Lower bounds from smaller clusters, for a biexciton with hole masses 3 and 1 and electron mass 1.5 in a plane

Four point charges move in a continuous plane, with H = Σ pᵢ²/2mᵢ + Σᵢ<ⱼ qᵢqⱼ/rᵢⱼ and ħ = 1. Particles 1 to 4 have charges +1, −1, −1, +1 and masses 3, 1.5, 1.5, 1. E is the bottom of the spectrum, at zero total momentum, with identical particles symmetric in space. Labels such as 12 name groups of particles. Bound E by splitting H.

Bounds are rounded outwards (lower ones down, upper ones up). Gaps, and percentages of them, come from the printed numbers.

If H is split into pieces, E is at least the sum of their ground energies. An attraction −g/r with kinetic energy νk²/2, where the momentum k is conjugate to the separation, has the ground energy −2g²/ν. An isolated pair has ν = 1/mᵢ + 1/mⱼ:
attracting pairs | g | ν | energy alone
12, 13 | 1 | 1 | −2
24, 34 | 1 | 5/3 | −1.2

Drop the repulsions (14, 23) and divide each particle's kinetic energy equally among its attractions. Rounded down, the pairs get ν₁₂ = ν₁₃ = 0.5; ν₂₄ = ν₃₄ = 5/6, so E ≥ −2[2 × 1/0.5 + 2 × 1/(5/6)] = −12.800. Better, particle 1 gives 0.5 to 12 and 0.5 to 13; 2 gives 0.75 to 12 and 0.25 to 24; 3 gives 0.75 to 13 and 0.25 to 34; 4 gives 0.5 to 24 and 0.5 to 34. Then ν₁₂ = ν₁₃ = ν₂₄ = ν₃₄ = 2/3, and E ≥ −2[4 × 1/(2/3)] = −12.000.

At zero total momentum p₁ can be eliminated, and any combination Σcₙpₙ with cⱼ − cᵢ = 1 (and c₁ = 0) is conjugate to the separation of i and j. A semidefinite program picks
k₁₂ = p₂ + 0.25p₃ + 0.46p₄, ν₁₂ = 0.817
k₁₃ = 0.25p₂ + p₃ + 0.46p₄, ν₁₃ = 0.817
k₂₄ = −0.32p₂ + 0.12p₃ + 0.68p₄, ν₂₄ = 1.059
k₃₄ = 0.12p₂ − 0.32p₃ + 0.68p₄, ν₃₄ = 1.059
To three decimals, Σνk² is 0.992p₂² + 0.992p₃² + 1.325p₄² + 0.654p₂·p₃ + 0.652p₂·p₄ + 0.652p₃·p₄, and twice the kinetic energy is p₂² + p₃² + 1.333p₄² + 0.667p₂·p₃ + 0.667p₂·p₄ + 0.667p₃·p₄. Unrounded, the latter minus the former is positive semidefinite. So E ≥ −2[2 × 1/0.817 + 2 × 1/1.059] ≥ −8.674.

A triple can also keep part of a repulsion. Each takes a positive part of the kinetic form, which fixes its three ν (rounded here, with their shares of the isolated values; the rest of each is spent in triples that lack that pair). Its energy is at least inf (hφ)/φ for its Hamiltonian h and any φ > 0 (Barta). Here log φ is a polynomial of 255 terms in compactified distances, and Bernstein expansions verify the infimum. With optimized shares:
123: potential −0.65/r₁₂ − 0.65/r₁₃ + 0.76/r₂₃, with ν₁₂ = 0.5912 (59%), ν₁₃ = 0.5912 (59%), ν₂₃ = 0.2902 (22%). Its pair 12 alone would have −1.429, and the triple is above −1.5250.
124 (and likewise 134): potential −0.35/r₁₂ − 0.7/r₂₄ + 0.5/r₁₄, with ν₁₂ = 0.3760 (38%), ν₂₄ = 0.9819 (59%), ν₁₄ = 0.2354 (18%). Its pair 24 alone would have −0.9981, and the triple is above −1.0171.
234: potential −0.3/r₂₄ − 0.3/r₃₄ + 0.24/r₂₃, with ν₂₄ = 0.4840 (29%), ν₃₄ = 0.4840 (29%), ν₂₃ = 0.0571 (4.3%). Its pair 24 alone would have −0.3719, and the triple is above −0.5277.
So E ≥ −1.5250 − 2 × 1.0171 − 0.5277 ≥ −4.087.

From above, 200 correlated Gaussians give E ≤ −3.510, in ball arithmetic. Relative to that energy:
pieces | E ≥ | gap | seconds
pairs, equal shares | −12.800 | 265% | –
pairs, tuned shares | −12.000 | 242% | –
pairs, mixed momenta | −8.674 | 147% | 0.02
triples | −4.087 | 16% | 130
Thus −4.087 ≤ E ≤ −3.510, from the row for triples. Triples close 89% of the gap that pairs leave.

The rest is uncertified. The triples' own trial energies add up to −4.030, so up to about 9.9% of their gap comes from bounding them, and the rest from the splitting. With the repulsions dropped, the best triples would give about −8.32. In the Gaussian state the repulsion is 1.33 (14) and 1.40 (23), or 53% of the pairs' gap of 5.164. Each triple's mean in that state exceeds its bound. The last column is the loss, relative to |E|, of the best splitting without that triple and its copies.
triple | mean | excess, over all copies | loss without it
123 | −1.3773 | 0.1477 | 20%
124 (×2) | −0.8598 | 0.3146 | 49%
234 | −0.4136 | 0.1141 | 5.1%

The relaxations' optimal ⟨1/r⟩, beside the Gaussian state's:
pairs | coupling | pairs' optimum | triples' optimum | Gaussians
12, 13 | −1 | 4.90 | 3.0 | 2.93
14 | +1 | dropped | 1.2 | 1.33
23 | +1 | dropped | 1.1 | 1.40
24, 34 | −1 | 3.78 | 2.2 | 1.94